Temple and Schur bounds for Ni₄Cr as a bow tie

Site 1 is Cr³⁺ (s = 3/2); sites 2, 3, 4, 5 are Ni²⁺ (s = 1). H = Σ J Sᵢ·Sⱼ over 6 bonds (model values, cm⁻¹):
J = 18 on 1–4
J = 16 on 1–2, 1–3, 1–5
J = 12 on 2–3
J = 10 on 4–5
Bound E(S), the lowest energy of total spin S, and find the ground state's spin.

Bounds are rounded outwards (lower ones down, upper ones up), and the squared elements w and the terms of Schur's sum are rounded up. Errors and differences come from the printed numbers.

With S(…) summing spins, H is H₀ = 12 S₂·S₃ + 10 S₄·S₅ + 16 S₁·S(2,3,4,5) plus V = 2 S₁·S₄. If S(2,3), S(4,5) and S(2,3,4,5) have spins a, b and c, H₀ has Kambe's levels ε = 6 a(a+1) + 5 b(b+1) − 8 c(c+1) + 8 S(S+1) − 74. Also 2 S₁·S₄ ≥ −2×1×(3/2 + 1) = −5.

By Weyl, a sector's nth level is at least its nth ε − 5; ρ is this bound for n = 2. Its first Kambe state has ⟨H⟩ = η ≥ E, where each bond of V adds J × projection factors × the dot product of the groups it joins. V's squared elements w to other states follow from 6j symbols, and only nonzero ones are listed. Temple gives E ≥ η − Σw/(ρ − η) if η < ρ. The Schur complement gives E ≥ L if L < ρ and Σ w/(ε − 5 − L) ≤ η − L.

S = 3/2, 18 multiplets: (a, b, c) = (1, 2, 3) at ε = −98, (2, 1, 3) at −94, (2, 2, 3) at −74, (1, 1, 2) at −70, …
  η = −98 + 2×(1/3)×(−6) = −102, and ρ = −99.
  To (1, 1, 2) at −70: w = 2²×21/40 = 2.1
  To (1, 2, 2) at −50: w = 2²×7/40 = 0.7
  Temple: E ≥ −102 − 2.8/3 ≥ −102.9334.
  Schur: L = −102.0924 works, as 2.1/27.0924 + 0.7/47.0924 ≤ 0.07752 + 0.01487 = 0.09239 ≤ 0.0924.

S = 5/2, 16 multiplets: (a, b, c) = (2, 2, 4) at ε = −98, (1, 2, 3) at −58, (2, 1, 3) at −54, (2, 2, 3) at −34, …
  η = −98 + 2×(1/4)×(−15/2) = −101.75, and ρ = −63.
  To (2, 1, 3) at −54: w = 2²×135/224 < 2.411
  To (2, 2, 3) at −34: w = 2²×135/448 < 1.206
  Temple: E ≥ −101.75 − 3.617/38.75 ≥ −101.8434.
  Schur: L = −101.8255 works, as 2.411/42.8255 + 1.206/62.8255 ≤ 0.0563 + 0.0192 = 0.0755 ≤ 0.0755.

Diagonalization certifies −102.081744 ≤ E(3/2) ≤ −102.081743. Errors from that upper end, relative to η − E ≈ −102 + 102.081743 = 0.081743, with Schur and Ritz keeping the lowest Kambe states exactly:
  Weyl: ≥ −103 (1123%)
  Temple: ≥ −102.9334 (1042%)
  1 to 3 states: ≥ −102.0924 (13%), ≤ −102 (100%)
  5 states: ≥ −102.08240 (0.80%), ≤ −102.0686 (16%)
  9 states: ≥ −102.081751 (<0.01%), ≤ −102.081659 (0.10%)
Second-order perturbation theory, −102 − 2.1/28 − 0.7/48 ≈ −102.0896, is too low by 9.6% of η − E.

For other spins Weyl gives E(1/2) ≥ −99 from (1, 1, 2), E(7/2) ≥ −47 from (2, 2, 4), E(9/2) ≥ 25 from (2, 2, 4), and no less for the rest. So S = 3/2 is lowest, by between −101.8255 + 102.081743 = 0.256243 and −101.75 + 102.081744 = 0.331744 cm⁻¹.